Three different atoms in a one-dimensional trap

Atoms A, B and C of masses 1, 3 and 4 move on a continuous line, each in a harmonic trap with ħ = ω = 1. Pairs repel by gδ(x − x′), with g(AB) = 0.5, g(AC) = 0.5 and g(BC) = 2. E is the third level of even parity of the internal motion, without the centre of mass's ½.

Bounds are rounded outwards (lower ones down, upper ones up). Gaps come from the printed numbers.

In mass-scaled coordinates this is a plane oscillator, where a pair of reduced mass μ makes a δ line of strength γ = g√μ: 0.5√(3/4) = 0.43301 for AB, 0.5√(4/5) = 0.44721 for AC and 2√(12/7) = 2.6186 for BC. Each ordering fills a wedge of angle φ, with cos²φ = (3/4) × (4/5)/1² = 3/5 (39.232°) for BAC, cos²φ = (3/4) × (12/7)/3² = 1/7 (67.792°) for ABC and cos²φ = (4/5) × (12/7)/4² = 3/35 (72.976°) for ACB. Free levels are 1, 3, 3, 3, 5, 5, 5, 5, …, and hard cores on all three pairs give 3 + 180°/72.976° in ACB, so 3 ≤ E ≤ 5.467.

In the free states with (2, 0), (1, 1) and (0, 2) quanta along and across AB, √π V = 0.43301 × [[1, 0, 0], [0, 0, 0], [0, 0, 1/2]] + 0.44721 × [[11/25, 0.2771, 9/25], [0.2771, 18/25, 0.0693], [9/25, 0.0693, 17/50]] + 2.6186 × [[19/49, 0.1414, 9/49], [0.1414, 18/49, −0.3888], [9/49, −0.3888, 73/98]] ≈ [[1.645, 0.494, 0.642], [0.494, 1.284, −0.987], [0.642, −0.987, 2.319]], with eigenvalues 0.264, 1.989 and 2.994, so first order estimates 3 + 1.989/√π = 4.122.

Weinstein weakens each line by letting it act on only n Hermite modes. With G their free resolvent, each negative eigenvalue of 1/γ + G(ε) is a level lifted above ε. Take ε = 3.17 and the mode exp(−x²/2), which leaves 2.67 for the motion across. On one line G = Γ(−1.085)/2Γ(−0.585) = −1.5690. Between lines √π G = Σⱼ C(2j, j) 4⁻ʲ cos²ʲφ/(2j + 1 − ε):
AB and AC: −1/2.17 − (3/10)/0.17 + (27/200)/1.83 + (27/400)/3.83 + (567/16000)/5.83 + …, so the whole series gives G = −1.1981
AB and BC: −1/2.17 − (1/14)/0.17 + (3/392)/1.83 + (5/5488)/3.83 + 0.000114/5.83 + …, so G = −0.4945
AC and BC: −1/2.17 − (3/70)/0.17 + (27/9800)/1.83 + 0.000197/3.83 + 1.48×10⁻⁵/5.83 + …, so G = −0.4013.
On AB, AC and BC, 1/γ + G = [[2.3094 − 1.5690, −1.1981, −0.4945], [−1.1981, 2.2361 − 1.5690, −0.4013], [−0.4945, −0.4013, 0.3819 − 1.5690]], with eigenvalues −1.56, −0.121 and 1.90. Of four free levels under 3.17, two can stay, so E ≥ 3.17. At 3.22, [[1.128, −0.965, −0.435], [−0.965, 1.055, −0.363], [−0.435, −0.363, −0.800]] lifts one of four, too few.

Rayleigh–Ritz with polynomials in each wedge's polar coordinates gives upper bounds. Gaps are relative to the shift from 3, about 0.746.
n | trial functions | lower | upper | gap | time
1 | 7 | 3.17 | 4.98 | 243% | 0.12 s
2 | 19 | 3.741 | 3.789 | 6.4% | 0.15 s
4 | 61 | 3.745645 | 3.745729 | 0.011% | 0.19 s
8 | 127 | 3.7457059 | 3.7457124 | 0.00087% | 0.26 s
16 | 271 | 3.7457110 | 3.7457124 | 0.00019% | 0.52 s
32 | 433 | 3.74571197 | 3.74571234 | 5.0×10⁻⁵% | 1.3 s
So 3.74571197 ≤ E ≤ 3.74571234. Eight modes give 3.675 without AB (whose trial ⟨V⟩ is 0.057), 3.639 without AC (whose trial ⟨V⟩ is 0.089) and 3.188 without BC (whose trial ⟨V⟩ is 0.245).

The same methods enclose the other low levels of this symmetry.
level | free | bounds (lower at n = 8) | all cores hard
lowest | 1 | [2.04755, 2.04833] | 1 + 180°/72.976° ≈ 3.467 in ACB
second | 3 | [3.121407, 3.121408] | 1 + 180°/67.792° ≈ 3.655 in ABC
fourth | 3 | [3.9109, 3.9127] | 1 + 180°/39.232° ≈ 5.588 in BAC
fifth | 5 | [5.102026, 5.102028] | 3 + 180°/67.792° ≈ 5.655 in ABC
sixth | 5 | [5.229137, 5.229139] | 1 + 360°/72.976° ≈ 5.933 in ACB

Scaling all couplings:
g(AB), g(AC), g(BC) | lower at n = 16 | upper
0.05, 0.05, 0.2 | 3.1098080 | 3.1098089
0.25, 0.25, 1 | 3.475332 | 3.475354
1, 1, 4 | 4.013233 | 4.013256
5, 5, 20 | 4.842985 | 4.843028